Inner projections for two charged anyons with statistics parameter 1/2 in a trap

Two anyons in a plane gain the phase exp(iπα), α = 1/2, on exchange, and their wavefunction vanishes at contact. They have H = ½(p₁² + p₂² + r₁² + r₂²) + V in oscillator units, with V = 8/r at distance r. E is the second level with relative angular momentum −2 + α and an unexcited centre of mass.

Bounds are rounded outwards (lower ones down, upper ones up). Gaps come from the printed numbers.

Write the state as f(r) times the free r^(3/2) exp(−r²/4). On f, H = 7/2 + K + V, and means ⟨…⟩ have the weight r⁴ exp(−r²/2). Here Krᵏ = k rᵏ − k(k + 3) rᵏ⁻², so Kr = −4/r + r, Kr² = −10 + 2r² and Kr³ = −18r + 3r³. Its levels are 0, 2, 4, 6, 8, … ⟨Krᵏ⟩ = 0 and ⟨r⟩ = μ = (8/3)√(2/π) ≈ 2.127692 give ⟨r⁻¹⟩ = (1/4)μ, ⟨r²⟩ = 5, ⟨r³⟩ = 6μ, ⟨r⁴⟩ = 35, ⟨r⁵⟩ = 48μ, ⟨r⁶⟩ = 315 and ⟨r⁷⟩ = 480μ.

Schwarz's inequality gives V ≥ |g⟩⟨g|/⟨g²/V⟩ for any g. Choosing g = (K − ε)f makes this weaker repulsion solvable: it lifts as many of K's levels above ε as the quadratic form G = ⟨fg⟩ + ⟨g²/V⟩ has negative directions. Try f = 1 − (1/5)r², with Kf = 2 − (2/5)r² and 1/V = r/8:
⟨f²⟩ = ⟨1 − (2/5)r² + (1/25)r⁴⟩ = 1 − 2 + 7/5 = 2/5
⟨rf²⟩ = ⟨r − (2/5)r³ + (1/25)r⁵⟩ = μ − (12/5)μ + (48/25)μ = (13/25)μ.
So G ≈ 0.13830(ε − 2)² − 0.40000(ε − 2), negative from 2.000 to 4.892. K's next level is 4, so this proves only E − 7/2 ≥ 4.

At ε = 5.29, two of three levels must be lifted:
f = 1 + 1.392r − 1.467r² + 0.2777r³
g = −5.568/r + 9.38 − 10.97028r + 4.82643r² − 0.635933r³
⟨fg⟩ ≈ −0.8019
⟨g²/V⟩ ≈ 0.4529;
f = 1 − 3.649r + 5.701r² − 1.547r³
g = 14.596/r − 62.3 + 43.50021r − 18.75629r² + 3.54263r³
⟨fg⟩ ≈ −66.031862
⟨g²/V⟩ ≈ 66.031250.
G ≈ [[−0.3490, −0.000121], [−0.000121, −0.000612]] is negative definite, so E − 7/2 ≥ 5.29. Bazley's projection on 2, 3, 4, 8 and 16 of K's eigenfunctions gives 4.000, 5.2995, 5.30077, 5.30094 and 5.301128.

Building f from the first n of 1, r, r², …, with Rayleigh–Ritz in the same, encloses E − 7/2. Gaps are relative to V's shift of this level, about 3.30.
n | lower | upper | gap | time
3 | 3.99 | 5.62 | 49% | 10 ms
4 | 5.290 | 5.322 | 0.97% | 10 ms
6 | 5.30120800 | 5.30120842 | 1.3×10⁻⁵% | 20 ms
8 | 5.30120828414 | 5.30120828416 | 6.1×10⁻¹⁰% | 30 ms
So 8.80120828414 ≤ E ≤ 8.80120828416.